A four-state model of the dipole moment μ_z of catechol, bounded by hand

Catechol, C₆H₆O₂, has the SMILES Oc1ccccc1O, whose order numbers its heavy atoms. It is held planar, with these (y, z) in Å: O1 (−1.27, −1.96), C2 (−0.63, −0.74), C3 (−1.28, 0.49), C4 (−0.52, 1.67), C5 (0.87, 1.60), C6 (1.52, 0.36), C7 (0.77, −0.81), O8 (1.40, −2.02), H on O1 (−2.23, −1.83), H on O8 (0.71, −2.71). The other hydrogens lie on the outer bisectors, with C–H = 1.09 Å. Take the Coulomb Hamiltonian Ĥ of 10 π electrons (48 more are frozen) in 8 orbitals: π₁² π₂² π₃² π₄² π₅² of Hartree–Fock (RHF) in cc-pVDZ, and the 3 virtual π combinations closest to the STO-3G space. A is the dipole moment μ_z, Σqz over all charges q, about the centre of nuclear charge (in D).

Keep only the RHF determinant Φ and the normalized parts π₄ π₅ → π₆ π₇ of ĤΦ, π₅ → π₆ of AΦ and π₄² → π₆² of ĤΦ. In that order, rounding defines a finite model. With rows separated by semicolons, the energy above Φ's, in 0.01 Eh, is
H = [0, 9, 0, 8; 9, 75, 0, 0; 0, 0, 36, 2; 8, 0, 2, 66],
and A = 0.42 + 0.1B, with
B = [0, 0, 49, 0; 0, −14, 46, 0; 49, 46, −13, 0; 0, 0, 0, 5].
Enclose ⟨B⟩ in the lowest eigenvector ψ of H, whose eigenvalue is E₀. Bounds are rounded outwards.

The bounds on s² and 2sΔ, and the second proof's energy U, are rounded up before they are used. Widths and the percentage come from the printed numbers.

Without its first row and column, H has Gershgorin discs that start at 75, 36 − 2 = 34 and 66 − 2 = 64. By interlacing, its second eigenvalue is at least β = 34. The discs of B give −108 ≤ B ≤ 82. A trial vector with mean energy U and variance σ² is within an angle of ψ whose sine s obeys s² ≤ σ²/(σ² + (β − U)²). If B has mean b and variance Δ² in it, splitting ψ along and across it gives b − 2sΔ − s²(b + 108) ≤ ⟨B⟩ ≤ b + 2sΔ + s²(82 − b).

Φ itself has U = b = 0, σ² = 9² + 8² = 145 and Δ² = 49² = 2401. So s² ≤ 145/(145 + 34²) ≈ 0.112, 2sΔ ≤ 32.8, and ⟨B⟩ lies in [−45, 42].

First-order perturbation theory gives (1, −9/75, 0/36, −8/66), and 20 times that rounds to v = (20, −2, 0, −2). Then v·v = 408, Hv = (−34, 30, −4, 28) and Bv = (0, 28, 888, −10), so U = −796/408 ≈ −1.95098, σ² = 2856/408 − U² ≈ 3.1937, b = −36/408 ≈ −0.088 and Δ² = 789428/408 − b² ≈ 1935. So s² ≤ 3.1937/(3.1937 + 35.951²) ≈ 0.00247, 2sΔ ≤ 4.38, and ⟨B⟩ lies in [−4.8, 4.5].

Correcting each entry but the first by its residual over H_ii − U gives (20, −2 − 26.1/77, 4/38, −2 − 24.1/68), and 5 times that rounds to v = (100, −12, 1, −12). Then v·v = 10289, Hv = (−204, 0, 12, 10) and Bv = (49, 214, 4335, −60), so U = −20508/10289 ≈ −1.9931966, σ² = 41860/10289 − U² ≈ 0.095590, b = 7387/10289 ≈ 0.718 and Δ² = 18844022/10289 − b² ≈ 1831. So s² ≤ 0.095590/(0.095590 + 35.993²) ≈ 7.38×10⁻⁵, 2sΔ ≤ 0.736, and ⟨B⟩ lies in [−0.1, 1.5].

A second proof needs no gap. If H + λB − L is positive, its mean in ψ gives λ⟨B⟩ ≥ L − E₀ ≥ L − U, with U = −1.9931 from the last v. Each L is just under the lowest eigenvalue of H + λB, found numerically, at the best of 12 round λ of each sign. For λ = 0.005 and L = −1.994 that matrix is [1.994, 9, 0.245, 8; 9, 76.924, 0.23, 0; 0.245, 0.23, 37.929, 2; 8, 0, 2, 68.019]. Eliminating from the last row up, exactly but shown rounded, leaves [1.05309, 9, 0.00977; 9, 76.924, 0.23; 0.00977, 0.23, 37.87019], then [1.05308, 8.99994; 8.99994, 76.9226], and finally 1.05308 − 8.99994²/76.9226 ≈ 9×10⁻⁵. All pivots are positive, so ⟨B⟩ ≥ (−1.994 + 1.9931)/0.005 = −0.18.

For λ = −0.005 and L = −1.9981 that matrix is [1.9981, 9, −0.245, 8; 9, 77.0681, −0.23, 0; −0.245, −0.23, 38.0631, 2; 8, 0, 2, 67.9731]. Eliminating from the last row up, exactly but shown rounded, leaves [1.05655, 9, −0.48039; 9, 77.0681, −0.23; −0.48039, −0.23, 38.00425], then [1.05048, 8.99709; 8.99709, 77.06671], and finally 1.05048 − 8.99709²/77.06671 ≈ 0.0001. All pivots are positive, so ⟨B⟩ ≤ (−1.9981 + 1.9931)/(−0.005) = 1.

The second proof's interval is 1.4 times narrower than the first proof's best. Together they put ⟨B⟩ in [−0.1, 1], and this model's ⟨A⟩ in [0.41, 0.52] D. Diagonalization (uncertified) gives E₀ = −1.9947, a second eigenvalue of 35.9 against β = 34, and ⟨B⟩ = 0.408, of whose size the width is 270%. With all ¹A′ states of these orbitals, ⟨A⟩ would be 0.54; the bounds cover neither the truncation nor the rounding.